Casimir inequalities for a spin-(3/2, ½, ½, ½) Heisenberg strip with four sites and three triangles per cell

Each cell n ∈ ℤ has spins aₙ, bₙ, cₙ and dₙ of lengths 3/2, ½, ½ and ½ (ħ = 1), and

H = Σₙ [aₙ·bₙ + dₙ·aₙ₊₁ + aₙ·cₙ + cₙ·aₙ₊₁ + bₙ·cₙ + cₙ·dₙ + bₙ·dₙ].

Bound the ground-state energy per cell, e, in exact rationals by adding angular momenta.

Bounds and percentage ranges are rounded outwards (lower ends down, upper ends up), but a fraction's decimal after ≈ is rounded to the nearest. The gap and percentages come from the printed bounds.

Averaged over n, let x = ⟨aₙ·bₙ + dₙ·aₙ₊₁⟩/2, y = ⟨aₙ·cₙ + cₙ·aₙ₊₁⟩/2, z = ⟨bₙ·cₙ + cₙ·dₙ⟩/2 and u = ⟨bₙ·dₙ⟩, so that e = 2x + 2y + 2z + u. A block here is two groups of spins, with one coupling inside each and one between them. The pairs in a group of total length A add up to [A(A + 1) − Σs(s + 1)]/2, and groups of lengths A ≥ B have a scalar product in [−B(A + 1), AB]. A block's lowest level, averaged over its images under the lattice's symmetries, is a linear inequality on the means, and a linear program combines these.

Single bonds give x ≥ −5/4, y ≥ −5/4, z ≥ −3/4 and u ≥ −3/4, so e ≥ −5/2 − 5/2 − 3/2 − 3/4 = −29/4 = −7.25.

Blocks of three spins:
- With b₁ + c₁ of length 0 or 1, 2 a₁·(b₁ + c₁) + 5 b₁·c₁ is at least 0 − 15/4 = −15/4 or −5 + 5/4 = −15/4, so 2x + 2y + 5z ≥ −15/4 (the last optimum had −35/4).
- b₁·(a₁ + d₁) ≥ −½×(2 + 1), so x + u ≥ −3/2 (was −2).
- c₁·(a₁ + a₂) ≥ −½×(3 + 1), so y ≥ −1 (was −5/4).
- With b₁ + d₁ of length 0 or 1, −2 c₁·(b₁ + d₁) + b₁·d₁ is at least 0 − 3/4 = −3/4 or −1 + 1/4 = −3/4, so −4z + u ≥ −3/4.
Then e = (2/3)(2x + 2y + 5z) + (2/3)(x + u) + (2/3)y + (1/3)(−4z + u) ≥ −5/2 − 1 − 2/3 − 1/4 = −53/12 ≈ −4.4167. An optimal point is x = −13/12, y = −1, z = 1/12, u = −5/12. Such blocks of four, five or six gain nothing in x, y, z and u alone.

Bring in the uncoupled p = ⟨aₙ·dₙ + bₙ·aₙ₊₁⟩/2 and q = ⟨aₙ·aₙ₊₁⟩, which must cancel in the end:
- With a₁ + c₁ of length 1 or 2, 4 b₁·(a₁ + c₁) + a₁·c₁ is at least −4 − 5/4 = −21/4 or −6 + 3/4 = −21/4, so 4x + y + 4z ≥ −21/4.
- With a₁ + c₁ + d₁ of length ½, 3/2 or 5/2, 5 b₁·(a₁ + c₁ + d₁) + a₁·c₁ + a₁·d₁ + c₁·d₁ is at least −15/4 − 9/4 = −6, −25/4 − 3/4 = −7 or −35/4 + 7/4 = −7, so 5x + y + 6z + 5u + p ≥ −7.
- With a₁ + b₁ + d₁ + a₂ of length 0, 1, 2, 3 or 4, 6 c₁·(a₁ + b₁ + d₁ + a₂) + a₁·b₁ + a₁·d₁ + a₁·a₂ + b₁·d₁ + b₁·a₂ + d₁·a₂ is at least −9/2, −19/2, −21/2, −21/2 or −19/2, so 2x + 12y + 12z + u + 2p + q ≥ −21/2.
- With a₁ + d₁ of length 1 or 2, 4 b₁·(a₁ + d₁) + a₁·d₁ is at least −4 − 5/4 = −21/4 or −6 + 3/4 = −21/4, so 4x + 4u + p ≥ −21/4.
- With a₁ + b₁ and d₁ + a₂ of lengths (1, 1), (1, 2), (2, 1) or (2, 2), −2 (a₁ + b₁)·(d₁ + a₂) + a₁·b₁ + 2 d₁·a₂ is at least −2 − 5/4 − 5/2 = −23/4, −4 − 5/4 + 3/2 = −15/4, −4 + 3/4 − 5/2 = −23/4 or −8 + 3/4 + 3/2 = −23/4, so 3x − 2u − 4p − 2q ≥ −23/4.
- With a₁ + a₂ of length 0, 1, 2 or 3, 6 c₁·(a₁ + a₂) + a₁·a₂ is at least 0 − 15/4 = −15/4, −6 − 11/4 = −35/4, −9 − 3/4 = −39/4 or −12 + 9/4 = −39/4, so 12y + q ≥ −39/4.
Then e = (337/2129)(4x + y + 4z) + (393/2129)(5x + y + 6z + 5u + p) + (46/2129)(2x + 12y + 12z + u + 2p + q) + (103/2129)(4x + 4u + p) + (147/2129)(3x − 2u − 4p − 2q) + (248/2129)(12y + q) ≥ −7077/8516 − 2751/2129 − 483/2129 − 2163/8516 − 3381/8516 − 2418/2129 = −35229/8516 ≈ −4.1368.

All two-group blocks of up to six among seven consecutive spins (ordered a₁, b₁, c₁, d₁, a₂, …), with 15 unknowns, give e ≥ −823/202 ≈ −4.0743 from 10 inequalities, a separate certificate that is not printed. The uncoupled p and q were picked with hindsight, by trying subsets of the means in this program's certificate.

From above, take products of blocks in which two groups at full length are coupled to their least total spin. The projection theorem gives the moments, and a bond between blocks has their product. Periods of 1 and 2 cells were searched.
- Single spins, repeated every cell: point a₁ up and b₁, c₁, d₁ down. Then x = −3/4, y = −3/4, z = 1/4 and u = 1/4, so e ≤ −9/4 = −2.25.
- Pairs, repeated every two cells: couple a₁ with b₁ to total spin 1, pointing up, so that ⟨a₁·b₁⟩ = −5/4, ⟨aᶻ₁⟩ = 5/4 and ⟨bᶻ₁⟩ = −1/4; likewise a₂ with d₁, pointing up; couple b₂ with d₂ to a singlet, so that ⟨b₂·d₂⟩ = −3/4; point c₁, c₂ down. Then x = (−2×5/4 + 2×0)/4 = −5/8, y = −5/8, z = (2×1/8 + 2×0)/4 = 1/16 and u = (1/16 − 3/4)/2 = −11/32, so e ≤ −87/32 ≈ −2.7188.
- Up to four spins, repeated every cell: couple c₁ + d₁ + b₂ (spin 3/2) with a₂ to a singlet, so that, for example, ⟨c₁·a₂⟩ = −5/4. Then x = −5/4, y = (0 − 5/4)/2 = −5/8, z = (0 + 1/4)/2 = 1/8 and u = 0, so e ≤ −7/2 = −3.5.

Numerically, locally translation-invariant density matrices on 9 spins certify e ≥ −3.800 (0.8 s for the best cluster tried), and a matrix-product state of bond dimension 32 certifies e ≤ −3.757 (1 s). The gap between the rational bounds −823/202 (from all two-group blocks) and −7/2 is 0.574, about 15% of |e| ≈ 3.757. By the numerical bounds, the rational lower bound's own error is 47 to 56% of that gap.

The matrix-product state has x = −1.1989, y = −0.7939, z = 0.1502, u = −0.0728, p = 0.0058 and q = 0.4941 (uncertified). Its excess over −35229/8516 is the sum of each inequality's slack times its multiplier:

inequality | slack | multiplier | product
4x + y + 4z ≥ −21/4 | 0.2613 | 337/2129 | 0.0414
5x + y + 6z + 5u + p ≥ −7 | 0.7546 | 393/2129 | 0.1393
2x + 12y + 12z + u + 2p + q ≥ −21/2 | 0.8107 | 46/2129 | 0.0175
4x + 4u + p ≥ −21/4 | 0.1690 | 103/2129 | 0.0082
3x − 2u − 4p − 2q ≥ −23/4 | 1.2875 | 147/2129 | 0.0889
12y + q ≥ −39/4 | 0.7173 | 248/2129 | 0.0836

These products, from the rounded means, add up to 0.3789.

With coupling J on the u bonds, e = 2x + 2y + 2z + Ju. Keep to coupled pairs. Other blocks then matter too:
- With b₁ + c₁ of length 0 or 1, (a₁ + d₁)·(b₁ + c₁) + 3 b₁·c₁ is at least 0 − 9/4 = −9/4 or −3 + 3/4 = −9/4, so x + y + 4z + u ≥ −9/4.

J | optimal x, y, z, u | e ≥
0 to 3/4 | −19/16, −1, 1/8, −1/4 | −33/8 − (1/4)J
3/4 to 6/5 | −13/12, −1, 1/12, −5/12 | −4 − (5/12)J
6/5 to 2 | −33/32, −1, 1/16, −15/32 | −63/16 − (15/32)J
2 to 7/2 | −1, −1, 1/16, −1/2 | −31/8 − (1/2)J
7/2 to 4 | −1/2, −1, 0, −3/4 | −3 − (3/4)J